The transverse-field Ising model on an 8-site fragment of the simple cubic lattice, at Γ = 1

With Pauli matrices on 8 sites, H = C − Γ Σ Xᵢ and C = Σ J ZᵢZⱼ over 8 bonds:
J = −1 on 1–2, 1–4, 2–3, 2–6, 3–7, 5–8, 6–7, 7–8
Bound the lowest energy E₀.

Bounds are rounded outwards (lower ones down, upper ones up), and the values g(b) are rounded down before they are summed. Errors come from the printed bounds.

C is least, −8, in 2 configurations, such as all up. So −8 − 8×1 = −16 ≤ E₀ ≤ −8. Give each site half of its bonds' energy, of size at most ½Σ|J|. Xᵢ anticommutes with that, so E₀ ≥ −2×√(1² + 0.5²) − 4×√(1² + 1²) − 2×√(1² + 1.5²) ≥ −11.499.

No off-diagonal element is positive, so E₀ ≥ min Hψ/ψ over configurations, for any ψ > 0 (Barta). Take ψ = r^(C/2) with r = 0.654. If flipping site i raises C by 2bᵢ, then Hψ/ψ = Σ g(bᵢ) with g(b) = −b/2 − 0.654ᵇ, which is at least −1.78 at b = 3, −1.428 at 2, −1.154 at 1, −1 at 0, −1.03 at −1, −1.338 at −2, −2.075 at −3. The worst configuration at each value of C:
C | configurations | down spins of the worst | Hψ/ψ
−8 | 2 | {} | 2g(3) + 4g(2) + 2g(1) ≥ −11.58
−6 | 8 | {4} | 2g(3) + 3g(2) + g(1) + g(0) + g(−1) ≥ −11.028
−4 | 24 | {1} | g(3) + 3g(2) + 2g(1) + g(−1) + g(−2) ≥ −10.74
−2 | 56 | {2} | g(3) + g(2) + 2g(1) + 3g(0) + g(−3) ≥ −10.591
0 | 76 | {2,4} | g(3) + g(2) + g(1) + 2g(0) + g(−1) + g(−2) + g(−3) ≥ −10.805
2 | 56 | {1,3,4,6} | g(2) + 2g(1) + g(0) + g(−1) + 2g(−2) + g(−3) ≥ −10.517
4 | 24 | {2,7} | 2g(1) + 2g(0) + 2g(−2) + 2g(−3) ≥ −11.134
6 | 8 | {2,4,7} | g(1) + g(0) + g(−1) + 3g(−2) + 2g(−3) ≥ −11.348
8 | 2 | {2,4,5,7} | 2g(−1) + 4g(−2) + 2g(−3) ≥ −11.562
So Barta's bound is E₀ ≥ −11.58.

The eigenvector certifies −10.44562 ≤ E₀ ≤ −10.44561. It has mean X ≈ 0.63, and weight ≈ 0.37 on the 2 minima of C. Optimized Barta and Rayleigh bounds, with sizes counted after symmetry, and errors from that upper end relative to the 2.44561 that it gains below −8:
  log ψ ∝ C (1 parameter): −11.576 (46%) and −10.236 (8.6%)
  a weight per bond (3 parameters): −11.452 (41%) and −10.253 (7.9%)
  + ZᵢZⱼ at distance 2 (7 parameters): −10.773 (13%) and −10.399 (1.9%)
  + all ZᵢZⱼ (13 parameters): −10.634 (7.7%) and −10.428 (0.72%)
  + any function of each bᵢ (14 parameters): −10.563 (4.8%) and −10.435 (0.43%)
Minimizing ⟨H⟩ subject only to ⟨O†O⟩ ≥ 0 needs no enumeration. It gives −10.691 (10%; 43 moments) with O spanned by 1 and single Paulis, −10.691 (10%; 66 moments) with bond ZZ too and −10.465 (0.79%; 263 moments, 0.2 s) with all bond strings.

The two simple lower bounds at other fields, each retuned:
Γ | anticommutation ≥ | r | Barta ≥ | E₀ ≤
0.25 | −8.29 | 0.391 | −8.38 | −8.14
3 | −25.45 | 0.85 | −25.46 | −24.68
10 | −80.45 | 0.9513 | −80.46 | −80.20